Choosing moments to bound the energy of a seven-site cluster with 12 bonds in the attractive Hubbard model

The seven sites have one orbital each, and the 12 bonds are 1–2–…–7, 1–4, 1–5, 2–5, 2–6, 3–5 and 5–7. The Hamiltonian is H = −t Σ hᵢⱼ + U Σ nᵢ↑nᵢ↓, where hᵢⱼ = Σσ (c†ᵢσ cⱼσ + h.c.) hops along a bond. Here t = 1 and U = −6, so energies are in units of t.

E₀ is the lowest energy of this finite lattice model with five electrons. Which of 10 families of constraints raise a lower bound on it most cheaply?

Bounds are rounded outwards (lower ones down, upper ones up), and in the table of candidates, shares between 1.5% and 2% are rounded down. Unless stated otherwise, gaps and percentages come from the printed numbers.

The one-electron levels are −3.711, −1.161, −0.113, 0, 1.108, 1.689 and 2.189, so five free electrons leave an open shell, with one in the orbital at −0.113, at a total of −9.86. With the interaction, the best determinant found gives E₀ ≤ −16.817, and a Lanczos vector of spin 1/2 over 735 determinants gives E₀ ≤ −17.686. Their difference, 0.869, serves as the correlation energy.

A ground state chosen with total Sᶻ = ½ makes the matrix ⟨A†B⟩ positive semidefinite for A, B in any list of operators, and has ⟨A†(Σnᵢ − 5)⟩ = ⟨A†(Sᶻ − ½)⟩ = 0, so the least ⟨H⟩ under these conditions is a lower bound. The first list has 1, cᵢσ, nᵢ, nᵢ↑nᵢ↓, cᵢ↑cᵢ↓, the spins Sᵢ and their adjoints. Operators that lead to an impossible sector are set to annihilate the state. Averaging over the symmetry (1↔3) leaves 223 unknown moments, and the bound is −21.858, which up to rounding is the free value plus U for two pairs. No state has the optimal moments found. They make site 6 empty, single and double with probabilities p₀ = 0.564, p₁ = 0.018 and p₂ = 0.418, for which Cauchy–Schwarz limits √(⟨h₂₆⟩² + ⟨h₅₆⟩² + ⟨h₆₇⟩²) to √(8p₁)(√p₀ + √p₂) = 0.53, yet they have √(0.801² + 0.824² + 1.398²) = 1.81.

At site 1 the equations of motion are
  [c₁↑, H] = −c₂↑ − c₄↑ − c₅↑ − 6n₁↓c₁↑,
  [n₁↓c₁↑, H] = −6n₁↓c₁↑ − (n₁↓c₂↑ − S⁻₁c₂↓ + c†₂↓c₁↑c₁↓) − (n₁↓c₄↑ − S⁻₁c₄↓ + c†₄↓c₁↑c₁↓) − (n₁↓c₅↑ − S⁻₁c₅↓ + c†₅↓c₁↑c₁↓).
They suggest some of these 10 candidates, each taken together with adjoints, spin-rotated images and i ↔ j:
- Hubbard operators: nᵢ↓cᵢ↑ on the 7 sites
- bond hops: c†ᵢσ cⱼσ′ on the 12 bonds
- spin-dressed electrons: Sᶻᵢcⱼ↑ + S⁻ᵢcⱼ↓ on the 12 bonds
- pair-dressed holes: c†ⱼ↓cᵢ↑cᵢ↓ on the 12 bonds
- spin-3/2 operators: S⁺ᵢcⱼ↓ on the 12 bonds
- spin twists: Sᵢ×Sⱼ on the 12 bonds
- distant charge dressings: nᵢcₖ↑ on the 9 pairs i, k two bonds apart
- distant hops: c†ᵢσ cₖσ′ on the 9 pairs i, k two bonds apart
- two-site density matrices: ρ ⪰ 0 on the 12 bonds
- three-site density matrices: ρ ⪰ 0 on the 22 connected triples

Each round tries every candidate left. The table gives the share of the remaining gap that it closes, and in brackets the moments that it adds. Of those that close at least 2% and a third of the round's largest share, the best per added moment is kept. A row ends when its family is kept. We stop after five rounds. Figures for sets whose bounds aren't printed use unrounded values.

candidate | round 1 | round 2 | round 3 | round 4 | round 5
Hubbard operators | 70% (94) | 52% (40)
bond hops | 61% (648) | 35% (612) | 11% (612) | 8% (546) | 12% (429)
spin-dressed electrons | 40% (540) | 11% (486) | 14% (618) | 13% (1006) | 17% (1267)
pair-dressed holes | 0% (435) | 12% (399) | 27% (555) | 27% (878)
spin-3/2 operators | 1.5% (799) | 8% (754) | 8% (886) | 9% (1253) | 9% (1514)
spin twists | 0% (135) | 3% (135) | 0.1% (135) | 0.1% (135) | 0.1% (135)
distant charge dressings | 0% (296) | 0.3% (296) | 20% (346)
distant hops | 3% (427) | 6% (427) | 3% (401) | 2% (337) | 11% (289)
two-site density matrices | 44% (54)
three-site density matrices | 69% (2527) | 44% (2473) | 48% (2433) | 41% (2349) | 45% (1923)

round | added | moments | largest block | seconds for the kept set | E₀ ≥ | gap/correlation energy
1 | two-site density matrices | 277 | 17 | 0.2 | −20.016 | 268%
2 | Hubbard operators | 317 | 17 | 0.2 | −18.805 | 129%
3 | distant charge dressings | 663 | 25 | 0.5 | −18.581 | 103%
4 | pair-dressed holes | 1541 | 43 | 2.5 | −18.336 | 75%
5 | three-site density matrices | 3464 | 43 | 19 | −18.041 | 41%

The pair-dressed holes work together with the two-site density matrices: they raise the bound by under 0.001 in round 1, but by 0.286 in round 2. Once the two-site density matrices are in, the gain from spin-dressed electrons falls from 1.661 to 0.254. Leaving one family out of the final set multiplies its gap by 1.00 (two-site density matrices), 2.7 (Hubbard operators), 1.17 (distant charge dressings), 1.49 (pair-dressed holes) and 1.83 (three-site density matrices).

Here are some uncertified moments of the optima found, beside the symmetry-averaged trial state's. Some spin correlations are left out.

moment | round 1 | round 2 | round 5 | trial state
⟨n₁⟩ | 0.515 | 0.683 | 0.603 | 0.326
⟨n₂⟩ | 0.910 | 0.742 | 0.706 | 0.801
⟨n₄⟩ | 0.831 | 0.724 | 0.855 | 1.142
⟨n₅⟩ | 0.699 | 0.686 | 0.625 | 0.539
⟨n₆⟩ | 0.801 | 0.727 | 0.776 | 0.698
⟨n₁↑n₁↓⟩ | 0.177 | 0.261 | 0.204 | 0.076
⟨n₂↑n₂↓⟩ | 0.355 | 0.247 | 0.218 | 0.216
⟨n₄↑n₄↓⟩ | 0.322 | 0.257 | 0.314 | 0.441
⟨n₅↑n₅↓⟩ | 0.220 | 0.197 | 0.162 | 0.123
⟨n₆↑n₆↓⟩ | 0.290 | 0.248 | 0.266 | 0.228
⟨h₁₂⟩ | 0.805 | 0.628 | 0.569 | 0.570
⟨h₁₄⟩ | 0.790 | 0.724 | 0.690 | 0.672
⟨h₁₅⟩ | 0.607 | 0.603 | 0.580 | 0.554
⟨h₂₅⟩ | 0.625 | 0.652 | 0.690 | 0.779
⟨h₂₆⟩ | 0.982 | 0.754 | 0.701 | 0.655
⟨S₁·S₂⟩ | – | – | −0.015 | −0.016
⟨S₁·S₄⟩ | – | – | −0.025 | −0.025
⟨S₁·S₅⟩ | – | – | −0.018 | −0.020
⟨S₂·S₅⟩ | – | – | −0.017 | −0.027

The mean occupations per one-electron orbital, each rounded on its own, are:

level | round 1 | round 2 | round 5 | trial state
−3.711 | 1.958 | 1.868 | 1.847 | 1.804
−1.161 | 1.699 | 1.391 | 1.438 | 1.589
−0.113 | 1.136 | 0.869 | 0.778 | 0.970
0.000 | 0.158 | 0.634 | 0.478 | 0.085
1.108 | 0.014 | 0.107 | 0.225 | 0.287
1.689 | 0.020 | 0.096 | 0.131 | 0.149
2.189 | 0.017 | 0.035 | 0.102 | 0.116

With the multipliers checked in interval arithmetic, the families kept give −18.041 ≤ E₀ ≤ −17.686. For other values of U, here is the bracket with the first list and Hubbard operators, and the share of it that one more family closes. Families that would need 1800 moments or more in the original model are left out.

U | −8 | −2 | 1 | 2 | 4 | 8 | 16
E₀ ≤ | −21.109 | −11.929 | −9.057 | −8.407 | −7.522 | −6.562 | −5.779
E₀ ≥ | −22.562 | −12.319 | −9.178 | −8.780 | −8.302 | −7.754 | −7.227
bond hops | 9% | 19% | 15% | 12% | 13% | 12% | 10%
spin-dressed electrons | 13% | 20% | 53% | 51% | 56% | 58% | 57%
pair-dressed holes | 27% | 26% | 20% | 14% | 13% | 10% | 8%
spin-3/2 operators | 7% | 4% | 4% | 2% | 2% | 2% | 2%
spin twists | 0% | 0% | 0% | 0% | 0% | 0% | 0%
distant charge dressings | 20% | 34% | 31% | 18% | 15% | 14% | 12%
distant hops | 1% | 0% | 0% | 0% | 1% | 1% | 1%
two-site density matrices | 13% | 8% | 2% | 5% | 11% | 13% | 13%